18 free fermions in a floor plan of eleven rectangles

· A · · ·
· B · · ·
C D E · ·
F G H I J
· · · K ·

The lettered columns are 3, 2, 3, 1 and 2 wide, and the rows, from the top, 1, 1, 1, 2 and 3 high. Spinless fermions fill the lowest 18 levels λₙ of the continuum −∇² in their union, which has hard walls. Bound each level and the total energy. What would spin change?

Bounds are rounded outwards (lower ones down, upper ones up). Gaps and percentages come from the printed bounds.

With area 37, the Li–Yau bound on the sum is 2π×18²/37 ≥ 55.02. Cutting the region into rectangles, and freeing each side that isn't entirely wall, lowers every level. A rectangle's levels are π² times the sum of (half-waves/length)² along x and y:

piece | size | hard on | levels/π²
AB | 2×2 | left, right, top | (1/2)² + (1/4)² = 5/16; too high: (1/2)² + (3/4)² = 13/16
CDFG | 5×3 | left, bottom | (1/10)² + (1/6)² = 17/450; (3/10)² + (1/6)² = 53/450; (1/10)² + (1/2)² = 13/50; (1/2)² + (1/6)² = 5/18; (3/10)² + (1/2)² = 17/50; (1/2)² + (1/2)² = 1/2; (7/10)² + (1/6)² = 233/450; (1/10)² + (5/6)² = 317/450; (7/10)² + (1/2)² = 37/50; too high: (3/10)² + (5/6)² = 353/450
EH | 3×3 | bottom, top | 0 + (1/3)² = 1/9; (1/3)² + (1/3)² = 2/9; 0 + (2/3)² = 4/9; (1/3)² + (2/3)² = 5/9; (2/3)² + (1/3)² = 5/9; too high: (2/3)² + (2/3)² = 8/9
IJ | 3×2 | right, top | (1/6)² + (1/4)² = 13/144; (1/2)² + (1/4)² = 5/16; (1/6)² + (3/4)² = 85/144; too high: (5/6)² + (1/4)² = 109/144
K | 1×3 | left, right, bottom | too high: 1 + (1/6)² = 37/36

Hard partitions raise every level:

piece | size | levels/π²
AB | 2×2 | (1/2)² + (1/2)² = 1/2; too high: (1/2)² + 1 = 5/4
CDEFGH | 8×3 | (1/8)² + (1/3)² = 73/576; (1/4)² + (1/3)² = 25/144; (3/8)² + (1/3)² = 145/576; (1/2)² + (1/3)² = 13/36; (1/8)² + (2/3)² = 265/576; (5/8)² + (1/3)² = 289/576; (1/4)² + (2/3)² = 73/144; (3/8)² + (2/3)² = 337/576; (3/4)² + (1/3)² = 97/144; (1/2)² + (2/3)² = 25/36; (5/8)² + (2/3)² = 481/576; (7/8)² + (1/3)² = 505/576; (3/4)² + (2/3)² = 145/144; (1/8)² + 1 = 65/64; (1/4)² + 1 = 17/16; too high: 1 + (1/3)² = 10/9
IJ | 3×2 | (1/3)² + (1/2)² = 13/36; (2/3)² + (1/2)² = 25/36; too high: (1/3)² + 1 = 10/9
K | 1×3 | too high: 1 + (1/3)² = 10/9

Crouzeix–Raviart levels μₙ on triangles of diameter at most h give 1/λₙ ≤ 1/μₙ + (0.1893h)² (Liu). This proves λ₂₂ ≥ 10.6, which lets the Lehmann–Goerisch method turn 21 piecewise polynomial Ritz functions into lower bounds. Level by level, there are four lower bounds and two upper ones:

n | ≥ cut | ≥ enclosing 11×8 box | ≥ Liu | ≥ Lehmann | ≤ Ritz | ≤ partitioned
1 | 0.372 | 0.235 | 1.094 | 1.10236 | 1.10238 | 1.251
2 | 0.891 | 0.480 | 1.620 | 1.62983 | 1.62984 | 1.714
3 | 1.096 | 0.698 | 2.139 | 2.15880 | 2.15881 | 2.485
4 | 1.162 | 0.888 | 2.758 | 2.79265 | 2.79267 | 3.565
5 | 2.193 | 0.943 | 3.250 | 3.28383 | 3.28386 | 3.565
6 | 2.566 | 1.350 | 3.472 | 3.50263 | 3.50265 | 4.541
7 | 2.741 | 1.459 | 4.397 | 4.43874 | 4.43876 | 4.935
8 | 3.084 | 1.469 | 4.640 | 4.68462 | 4.68463 | 4.952
9 | 3.084 | 1.714 | 4.882 | 4.93550 | 4.93552 | 5.004
10 | 3.355 | 1.921 | 5.257 | 5.32022 | 5.32025 | 5.775
11 | 4.386 | 2.122 | 5.568 | 5.63638 | 5.63640 | 6.649
12 | 4.934 | 2.193 | 6.415 | 6.51516 | 6.51529 | 6.854
13 | 5.110 | 2.548 | 6.571 | 6.67324 | 6.67333 | 6.854
14 | 5.483 | 2.656 | 7.346 | 7.45726 | 7.45733 | 8.242
15 | 5.483 | 2.692 | 7.975 | 8.12658 | 8.12706 | 8.654
16 | 5.825 | 2.793 | 8.201 | 8.35569 | 8.35602 | 9.939
17 | 6.952 | 3.090 | 8.706 | 8.92274 | 8.92326 | 10.024
18 | 7.303 | 3.201 | 9.067 | 9.27835 | 9.27949 | 10.487

Below, bracketing sums the cut and partitioned columns, and the finer Liu row and the last row sum theirs. The other rows are separate runs. Rows with a polynomial degree use Lehmann–Goerisch and Ritz, on meshes that are plain or graded towards the re-entrant corners. Liu's totals are compared with the last upper bound.

method | size | total ≥ | total ≤ | gap/upper | time
bracketing | 5 and 4 pieces | 66 | 106 | 38% | –
Liu, h = 0.79 | 508 edges | 77.80 | – | 18% | 70 ms
Liu, h = 0.20 | 8512 edges | 93.35 | – | 1.5% | 1.2 s
degree 2 | 149 functions | no bound, as Ritz value 21 is 11.14 | 100.00 | – | 10 ms
degree 3 | 358 functions | 91.1 | 95.4 | 4.5% | 40 ms
degree 3, graded | 904 functions | 92.9 | 95.1 | 2.3% | 80 ms
degree 5, graded | 4146 functions | 94.8145 | 94.8176 | 0.0033% | 0.4 s

With spin ½, the 18 particles can share orbitals.

up, down | lower | upper | share of the polarized energy
17, 1 | 86.638 | 86.641 | 91%
16, 2 | 79.345 | 79.348 | 84%
15, 3 | 73.148 | 73.150 | 77%
14, 4 | 67.814 | 67.816 | 72%
13, 5 | 63.641 | 63.642 | 67%
12, 6 | 60.470 | 60.472 | 64%
11, 7 | 58.394 | 58.395 | 62%
10, 8 | 57.442 | 57.443 | 61%
9, 9 | 57.057 | 57.059 | 60%